Shooting with a truncated series for a quartic-plus-sextic potential in three dimensions

(a) A particle in three dimensions has H = −∇² + V with V = r⁶ + r⁴/2 (ħ²/2m = 1). E₀ is its lowest energy with angular momentum ℓ = 1. Enclose E₀ with a few terms of a Taylor series.
(b) As in (a), with V = 2r⁶ + r⁴/2.

(a) Writing ψ = rYf(r), with Y a spherical harmonic, makes f a radial function in 5 dimensions, with ∇²f = f″ + 4f′/r and weight r⁴.

Solve (H − E)Pφ = 0 by a series P = Σcₙrⁿ with c₀ = 1, and cut it off, leaving (H − E)Pφ = Rφ. If P > 0 and R ≥ 0, Barta's inequality gives E₀ ≥ E. If R ≤ 0 up to a first zero of P, then Pφ cut off there is a trial state, and E₀ ≤ E.

With E = 8 and φ = e^(−7r²/4), n(n + 3)cₙ = (7n − 9/2)cₙ₋₂ − (49/4)cₙ₋₄ + (1/2)cₙ₋₆ + cₙ₋₈. So c₂ = (19/2)/10 = 19/20 and c₄ = (893/40 − 49/4)/28 = 403/1120. Stopping there,
  P = 403r⁴/1120 + 19r²/20 + 1 > 0
  R = 403r¹⁰/1120 + 2531r⁸/2240 − 1877r⁶/640 + 5277r⁴/2240 = r⁴(r² − 1)²(403r²/1120 + 4143/2240) + 1821r⁶/4480 + 81r⁴/160 ≥ 0
so E₀ ≥ 8.

With E = 10 and φ = e^(−r²), n(n + 3)cₙ = (4n − 8)cₙ₋₂ − 4cₙ₋₄ + (1/2)cₙ₋₆ + cₙ₋₈. So c₂ = 0/10 = 0 and c₄ = (−4)/28 = −1/7. Stopping there,
  P(2) = 1 − 16/7 < 0
  −R = r¹⁰/7 + r⁸/14 − 11r⁶/7 + 25r⁴/14 = (1/7)r⁶(r² − 2)² + (9/14)r⁴(r² − 5/3)² ≥ 0 up to r = 2
so E₀ ≤ 10.

So 8.00 ≤ E₀ ≤ 10.00, a gap of 22% of the height above the bottom of the well. Numerically (uncertified) E₀ ≈ 9.099. On the same scale the lower bound misses it by 12%, and the upper by 9.9%.

(b) With E = 9 and φ = e^(−2r²), n(n + 3)cₙ = (8n − 5)cₙ₋₂ − 16cₙ₋₄ + (1/2)cₙ₋₆ + 2cₙ₋₈. So c₂ = 11/10 and c₄ = (297/10 − 16)/28 = 137/280. Stopping there,
  P = 137r⁴/280 + 11r²/10 + 1 > 0
  R = 137r¹⁰/140 + 1369r⁸/560 − 739r⁶/140 + 1103r⁴/280 = r⁴(r² − 1)²(137r²/140 + 1103/280) + 37r⁸/80 + 227r⁶/140 ≥ 0
so E₀ ≥ 9.

With E = 12 and φ = e^(−5r²/4), n(n + 3)cₙ = (5n − 19/2)cₙ₋₂ − (25/4)cₙ₋₄ + (1/2)cₙ₋₆ + 2cₙ₋₈. So c₂ = (1/2)/10 = 1/20 and c₄ = (21/40 − 25/4)/28 = −229/1120. Stopping there,
  P(2) = 1 + 1/5 − 229/70 < 0
  −R = 229r¹⁰/560 + r⁸/448 − 14797r⁶/4480 + 8969r⁴/2240 = r⁴(r² − 5/3)²(229r²/560 + 1835/1344) + 503r⁶/4480 + 3197r⁴/15120 ≥ 0 up to r = 2
so E₀ ≤ 12.

So 9.0 ≤ E₀ ≤ 12.0, a gap of 29% of the height above the bottom of the well. Numerically (uncertified) E₀ ≈ 10.52. On the same scale the lower bound misses it by 14%, and the upper by 14%.